XY ring of five spins with a uniform cavity mode

With Pauli matrices X, Y, Z, and no cut-off on the quanta, whose energy is the unit,
H = h + a†a + gV(a + a†), g = 0.2,
h = X₁X₂ + Y₁Y₂ + X₁X₅ + Y₁Y₅ + X₂X₃ + Y₂Y₃ + X₃X₄ + Y₃Y₄ + X₄X₅ + Y₄Y₅,
V = X₁ + X₂ + X₃ + X₄ + X₅.
Enclose the lowest energy E.

Bounds are rounded outwards (lower ones down, upper ones up). Gaps come from the printed numbers.

h has the lowest level −5.236. With |A|² = A†A, dropping |a + gV|² leaves h − 0.04V² ≥ −5.2850, where
V² = 5 + 2(X₁X₂ + X₁X₃ + X₁X₄ + X₁X₅ + X₂X₃ + X₂X₄ + X₂X₅ + X₃X₄ + X₃X₅ + X₄X₅).
The bound ignores the commutators
C = [h, V] = −2i(Y₁Z₂ + Z₁Y₂ + Y₁Z₅ + Z₁Y₅ + Y₂Z₃ + Z₂Y₃ + Y₃Z₄ + Z₃Y₄ + Y₄Z₅ + Z₄Y₅),
D = [V, C] = −8(Y₁Y₂ − Z₁Z₂ + Y₁Y₅ − Z₁Z₅ + Y₂Y₃ − Z₂Z₃ + Y₃Y₄ − Z₃Z₄ + Y₄Y₅ − Z₄Z₅),
C†C = 40 + 8(X₁X₂ + Y₁Y₃ + Z₁Z₃ + Y₁Y₄ + Z₁Z₄ + X₁X₅ + X₂X₃ + Y₂Y₄ + Z₂Z₄ + Y₂Y₅ + Z₂Z₅ + X₃X₄ + Y₃Y₅ + Z₃Z₅ + X₄X₅) + 8(Y₁Z₂Y₃Z₄ + Y₁Z₂Z₃Y₄ + Z₁Y₂Y₃Z₄ + Z₁Y₂Z₃Y₄ + Y₁Y₂Z₃Z₅ + Y₁Z₂Y₃Z₅ + Z₁Y₂Z₃Y₅ + Z₁Z₂Y₃Y₅ + Y₁Z₂Y₄Z₅ + Y₁Z₂Z₄Y₅ + Z₁Y₂Y₄Z₅ + Z₁Y₂Z₄Y₅ + Y₁Y₃Z₄Z₅ + Y₁Z₃Y₄Z₅ + Z₁Y₃Z₄Y₅ + Z₁Z₃Y₄Y₅ + Y₂Z₃Y₄Z₅ + Y₂Z₃Z₄Y₅ + Z₂Y₃Y₄Z₅ + Z₂Y₃Z₄Y₅).

Eigenstates have ⟨[H, Va]⟩ = ⟨(C − V)a − gV²⟩ = 0. Adding cg times this and its adjoint turns the square into |a + g(1 − c)V − gcC|², and leaves h − g²[(1 + c²)V² − c(1 − c)D + c²C†C]. Its lowest level, a lower bound on E for any c, is at least −5.2788 at c = 0.03, −5.2758 at 0.05, −5.2724 at 0.1, −5.2747 at 0.15 and −5.2826 at 0.2 (near the best of eleven values tried, 10 ms in all). For c = 0.1 the operator is
h − 0.0404V² + 0.0036D − 0.0004C†C = −0.218 + 0.916(X₁X₂ + X₁X₅ + X₂X₃ + X₃X₄ + X₄X₅) + 0.9712(Y₁Y₂ + Y₁Y₅ + Y₂Y₃ + Y₃Y₄ + Y₄Y₅) + 0.0288(Z₁Z₂ + Z₁Z₅ + Z₂Z₃ + Z₃Z₄ + Z₄Z₅) − 0.0808(X₁X₃ + X₁X₄ + X₂X₄ + X₂X₅ + X₃X₅) − 0.0032(Y₁Y₃ + Z₁Z₃ + Y₁Y₄ + Z₁Z₄ + Y₂Y₄ + Z₂Z₄ + Y₂Y₅ + Z₂Z₅ + Y₃Y₅ + Z₃Z₅) − 0.0032(Y₁Z₂Y₃Z₄ + Y₁Z₂Z₃Y₄ + Z₁Y₂Y₃Z₄ + Z₁Y₂Z₃Y₄ + Y₁Y₂Z₃Z₅ + Y₁Z₂Y₃Z₅ + Z₁Y₂Z₃Y₅ + Z₁Z₂Y₃Y₅ + Y₁Z₂Y₄Z₅ + Y₁Z₂Z₄Y₅ + Z₁Y₂Y₄Z₅ + Z₁Y₂Z₄Y₅ + Y₁Y₃Z₄Z₅ + Y₁Z₃Y₄Z₅ + Z₁Y₃Z₄Y₅ + Z₁Z₃Y₄Y₅ + Y₂Z₃Y₄Z₅ + Y₂Z₃Z₄Y₅ + Z₂Y₃Y₄Z₅ + Z₂Y₃Z₄Y₅).

The adiabatic bound works with the coordinate q = (a + a†)/2 instead. The zero-point energy of an oscillator of frequency κ gives a†a ≥ (1 − κ²)q² − (1 − κ)/2, and what is left can be minimized at each q. The lowest level of h + 0.4qV is concave in q, so it lies above its chords, and its slope is at most 2 in size. At q = 0, ±0.2, …, ±1.2 it is at least −5.237, −5.308, −5.381, −5.454, −5.528, −5.602, −5.677. With κ = 0.7 the worst piece is −5.235 − 0.365q + 0.51q² − 0.15, at q ≈ 0.358, so E ≥ −5.451. A finer and wider grid gives −5.4264 at κ = 0.82, and a coherent state at q = 0.2 gives E ≤ −5.267.

Ritz gives −5.2691 with 1 quantum and −5.270223 with 2. From below, E ≥ x if every 32×32 pivot Fₙ = h + n − x − (n + 1)g²VFₙ₊₁⁻¹V is positive, where a completed square shows Fₙ ≥ n/2 for large n. With that and Ritz at 16 quanta, E is in [−5.2702449, −5.2702448] (60 ms). Relative to the shift from h's level (≈ 0.0342) the gaps are 43% (square), 6.3% (commutator) and 457% (adiabatic).

uncertified means | h | V² | D | C†C
lowest level at c = 0 | −5.24 | 1.23 | 6.05 | 20.43
at c = 0.1 | −5.24 | 1.21 | 5.74 | 20.42
Ritz state, with ⟨a†a⟩ ≈ 0.033 | −5.23 | 1.20 | 5.62 | 20.42

As g varies, with the lower bounds on the left:
g | square | commutator (c) | adiabatic (κ) | E | coherent state
0.05 | −5.240 | −5.239 (0.1) | −5.282 (0.95) | [−5.239, −5.238] | −5.238
0.1 | −5.249 | −5.246 (0.1) | −5.329 (0.9) | [−5.245, −5.244] | −5.243
0.15 | −5.264 | −5.257 (0.1) | −5.378 (0.85) | [−5.256, −5.255] | −5.253
0.2 | −5.285 | −5.273 (0.1) | −5.427 (0.82) | [−5.271, −5.270] | −5.267
0.3 | −5.348 | −5.318 (0.1) | −5.533 (0.7) | [−5.314, −5.313] | −5.308
0.4 | −5.438 | −5.382 (0.1) | −5.645 (0.65) | [−5.375, −5.374] | −5.367